Second-order bounds on the inverse-distance sum at C in dichlorocarbene

Dichlorocarbene, CCl₂, lies in the yz plane, with z pointing from C along the bisector of its two equal bonds. It has C–Cl = 1.74 Å and ∠ClCCl = 109°. Ĥ is the Coulomb Hamiltonian of 10 electrons (30 more are frozen) in 9 orbitals: 8a₁² 2b₁² 2a₂² 7b₂² 9a₁² of Hartree–Fock (RHF) in cc-pVDZ, and the span of their 4 most occupied MP2 natural virtuals. Its rounded integrals define a finite-basis problem, not the continuum one. Energies are in Eh, with totals counted from E(RHF) = −956.763 Eh. The Fock levels are 8a₁ −0.580 (74% on Cl), 2b₁ −0.552 (85% on Cl), 2a₂ −0.485 (100% on Cl), 7b₂ −0.470 (100% on Cl), 9a₁ −0.406 (54% on C), 3b₁ 0.109 (82% on C), 10a₁ 0.372, 8b₂ 0.382 and 11a₁ 0.846. Percentages are uncertified weights of orbitals on sets of like atoms and, below, of vectors in excitations i → a of the RHF determinant (only the largest are listed).

ψ is the lowest of 1380 ¹A₁ states (in C₂v), and A is the inverse-distance sum at C, Σ1/r over the active electrons, with r measured from the C nucleus (in a₀⁻¹). Operators are projected on these states. Enclose ⟨A⟩ in ψ with a width quadratic in the error of the trial states φ: configuration interaction with at most a given number of unpaired electrons, the seniority. A sharp floor under the second level may be used. Bounds are rounded outwards. Widths are taken from the printed bounds; other table entries, intermediate steps and diagnostics use unrounded values.

As exceptions, shares of the width and ratios quoted in the text come from the printed numbers. The bound s on the sine of φ's angle to ψ is rounded up.

The one-electron matrix of A has the rounded eigenvalues 0.269, 0.282, 0.285, 0.286, 0.322, 0.413, 0.54, 0.703, 0.927. Filling the unrounded ones from either end with 5 pairs gives A₋ = 2.88 ≤ A ≤ A₊ = 5.81. The second ¹A₁ level (70% 2b₁ → 3b₁), rounded down, is β = 0.331. A verified Cholesky factorization of Ĥ − β plus a rank-one term proves that only ψ lies below it (this step needs the whole matrix, and is not timed below). Let E and a be the means in φ, r = (Ĥ − E)φ, σ = ‖r‖ and f = (A − a)φ. By Temple and Eckart, the sine of φ's angle to ψ is at most s = σ/√(σ² + (β − E)²).

For x ⊥ φ, subtracting [Ĥ, |x⟩⟨φ| − |φ⟩⟨x|] from A leaves ⟨A⟩ unchanged since ψ is an eigenstate (the hypervirial theorem). In φ, the mean becomes a′ = a − 2⟨r, x⟩ and the spread ρ = ‖f − Kx‖, where K is Ĥ − E projected off φ. Splitting ψ along and across φ then puts ⟨A⟩ between a′ ∓ 2sρ + s²(A∓ − a′ ∓ 2σ‖x‖), and solving Kx ≈ f removes the term linear in s.

Seniority 4 has E = −0.0374 and σ = 0.02075, so s = 0.02075/√(0.02075² + 0.3684²) ≈ 0.0563. It has a = 3.83232, ‖f‖ = 0.3823 and ⟨r, f⟩ = 0.000212. On f, K has mean 0.66240 and root mean square 0.68691, so the best multiple is x = (0.66240/0.68691²) f = 1.40 f, with ρ = 0.3823×√(1 − (0.66240/0.68691)²) ≈ 0.101. With x minimizing ρ among m vectors f, Kf, …:
m | ms | ρ | ‖x‖ | a′ | 2sρ | lower | upper
0 | – | 0.382 | 0 | 3.83232 | 0.0430 | 3.786 | 3.882
1 | 7 | 0.101 | 0.537 | 3.83172 | 0.0114 | 3.817 | 3.850
2 | 14 | 0.0483 | 0.595 | 3.83201 | 0.00543 | 3.823 | 3.844
4 | 22 | 0.0160 | 0.619 | 3.83174 | 0.00180 | 3.826 | 3.840
8 | 34 | 0.00219 | 0.625 | 3.83180 | 0.000246 | 3.8284 | 3.8384
16 | 48 | 2.06×10⁻⁵ | 0.625 | 3.83180 | 2.32×10⁻⁶ | 3.8287 | 3.8382

At m = 8 the bounds are 3.83180 − 0.000246 − 0.00316×(0.952 + 0.026) and 3.83180 + 0.000246 + 0.00316×(1.978 + 0.026). The two terms in ρ are then 4.9% of the width, against 90% at m = 0. The last x is 46% 9a₁ → 10a₁, 33% 2b₁ → 3b₁ and 13% 8a₁ → 10a₁, and its largest contributions to a′ − a are −0.00021 (8a₁ 7b₂ 9a₁ → 10a₁ 8b₂ 11a₁), −0.00020 (8a₁ 2a₂ 9a₁ → 3b₁ 10a₁ 8b₂) and −0.00012 (2a₂ 7b₂ 9a₁ → 3b₁ 10a₁ 11a₁).

Diagonalization gives 3.8318, from which these errors are counted. Each row uses the first m within 15% of its best width, and the last column divides its width by 0.00606, the distance from RHF's 3.82578 to the uncertified true 3.83184 (A₋ or A₊ marks a bound no better than that):
φ | dimension | σ | s | error of a | of the last a′ | width at m = 0 | m used | lower | upper | relative width
RHF | 1 | 0.215 | 0.545 | −0.0061 | −0.0045 | 1.9 | 2 | 3.3 | 4.6 | 210
seniority 0 | 126 | 0.158 | 0.415 | −0.0021 | −0.0037 | 1.3 | 4 | 3.60 | 4.23 | 100
seniority 2 | 406 | 0.143 | 0.377 | −0.0046 | −0.0029 | 1.2 | 4 | 3.64 | 4.16 | 86
seniority 4 | 1006 | 0.0208 | 0.0563 | 0.00048 | −4.3×10⁻⁵ | 0.096 | 8 | 3.8284 | 3.8384 | 1.7
seniority 6 | 1366 | 0.00693 | 0.0188 | −1.9×10⁻⁵ | −2.8×10⁻⁶ | 0.030 | 8 | 3.8314 | 3.8327 | 0.21

From seniority 0 to seniority 6, s falls 22-fold, the plain width 43-fold and the corrected one 480-fold. The RHF value, 3.82578, is first excluded by seniority 4, and seniority 6 proves that correlation in this space raises ⟨A⟩ by 0.0056 to 0.0070 a₀⁻¹. Of the uncertified shift, 0.0061, changes of occupation (chiefly 2b₁ −0.017, 9a₁ −0.029, 3b₁ +0.037, 10a₁ +0.018 and 8b₂ +0.013) supply 0.0118. The other −0.0057 is off-diagonal, A_pq times the density matrix, with its largest terms from 2b₁–3b₁ (2×0.154×0.0723 ≈ 0.022), 9a₁–10a₁ (2×0.201×(−0.0488) ≈ −0.020) and 8a₁–9a₁ (2×0.193×(−0.00977) ≈ −0.0038).